Certified correlations of the spin-(5/2, 1) Heisenberg comb

Each cell n ∈ ℤ has spins aₙ and bₙ of lengths 5/2 and 1 (ħ = 1), and

H = Σₙ [−aₙ·aₙ₊₁ + 0.75 aₙ·bₙ].

Bound the mean of O = (bₙ·aₙ₊₁)², averaged over n, in every ground state, and then other correlations.

Bounds are rounded outwards (lower ones down, upper ones up). Widths come from the printed bounds.

The spectrum of O runs from 1 to 12.25. A matrix-product state of bond dimension χ = 48 has energy at most U = −8.4246 per cell. A ground state of H is a trial state for H + tΣₙO, so if that operator's energy is at least L(t), then t⟨O⟩ ≥ L(t) − U.

For t = 0.25, that operator is the sum of the translates of

K = −a₁·a₂ + 0.75 a₁·b₁ + 0.25 (b₁·a₂)².

For total spin 4, with a₁ + b₁ of length 3/2, 5/2 or 7/2, the matrix is [[−295/48, 37√42/168, 5√77/42], [37√42/168, 1/4, 5√66/24], [5√77/42, 5√66/24, 217/48]]. The lowest sectors of K begin at −6.4925 for total spin 4, −6.214 for 5 and −2.8125 for 6. So ⟨O⟩ ≥ (−6.493 + 8.4246)/0.25 ≥ 7.726.

For t = −0.25, take

K = −a₁·a₂ + 0.75 a₁·b₁ − 0.25 (b₁·a₂)².

For total spin 4, with a₁ + b₁ of length 3/2, 5/2 or 7/2, the matrix is [[−461/48, 25√42/56, −5√77/42], [25√42/56, −111/28, 15√66/56], [−5√77/42, 15√66/56, 821/336]]. The lowest sectors of K begin at −11.072 for total spin 4, −7.367 for 5 and −5.9375 for 6. So ⟨O⟩ ≤ (−11.072 + 8.4246)/(−0.25) ≤ 10.590.

Averaged over translations, any state's density matrix on the consecutive sites a₁, b₁, a₂, b₂, a₃, b₃ (written a₁…b₃) has equal marginals on its first and last four spins. Minimizing the energy over all such matrices, at round values of t picked with hindsight from the optimization below, gives:

t | L(t) | ⟨O⟩
−0.5 | −13.505 | ≤ 10.161
−0.2 | −10.3944 | ≤ 9.849
−0.1 | −9.4193 | ≤ 9.947
0.05 | −8.0340 | ≥ 7.812
0.1 | −7.5965 | ≥ 8.281
0.2 | −6.7851 | ≥ 8.197

With t optimized for each side (in places only coarsely), and shown rounded, the interval closes as follows. Each row rests on separate certificates, which are not printed. Widths are fractions of the operator's spectral range.

best cluster tried of each length, by L(0) | L(0) | best t found (lower, upper) | ⟨O⟩ | width | time
a₁b₁a₂ | −8.601 | 0.2073, −0.3048 | 7.737 to 10.574 | 25% | 0.6 s
a₁…b₂ | −8.569 | 0.16074, −0.299 | 8.054 to 10.574 | 22% | 0.2 s
a₁…a₃ | −8.485 | 0.1245, −0.1469 | 8.181 to 9.976 | 16% | 0.5 s
a₁…b₃ | −8.485 | 0.1285, −0.1746 | 8.318 to 9.844 | 14% | 3 s

Without any U, a₁…b₃ allows 1 to 12.25; with U = −8.12499 (χ = 1), 6.840 to 10.759; with U = −8.359 (χ = 2), 7.887 to 10.143; with U = −8.4183 (χ = 4), 8.270 to 9.879.

The same method bounds other means. The last two columns, from the density matrix that gives L(0) and from the trial state, are uncertified.

operator | spectral range | proved on a₁…b₃ | width | at L(0) | trial state
aₙ·aₙ₊₁ | 15 | 5.994 to 6.245 | 1.7% | 6.166 | 6.120
aₙ·bₙ | 6 | −3.241 to −2.907 | 5.6% | −3.091 | −3.073
(aₙ·bₙ)² | 11.25 | 9.866 to 11.146 | 11% | 10.557 | 10.492
bₙ·aₙ₊₁ | 6 | −2.872 to −2.374 | 8.3% | −2.645 | −2.569
(bₙ·aₙ₊₁)² | 11.25 | 8.318 to 9.844 | 14% | 9.127 | 8.924
bₙ·bₙ₊₁ | 3 | 0.836 to 0.998 | 5.4% | 0.967 | 0.948
bₙ·aₙ₊₂ | 6 | −2.872 to −2.058 | 14% | −2.645 | −2.362
aₙ·aₙ₊₂ | 15 | 5.791 to 6.246 | 3.0% | 6.166 | 5.987
bₙ·bₙ₊₂ | 3 | 0.713 to 0.999 | 9.5% | 0.967 | 0.896

These averages over n have consequences. The spins aₙ and bₙ are entangled for at least some n, as −2.907 < −2.5, the limit for separable states.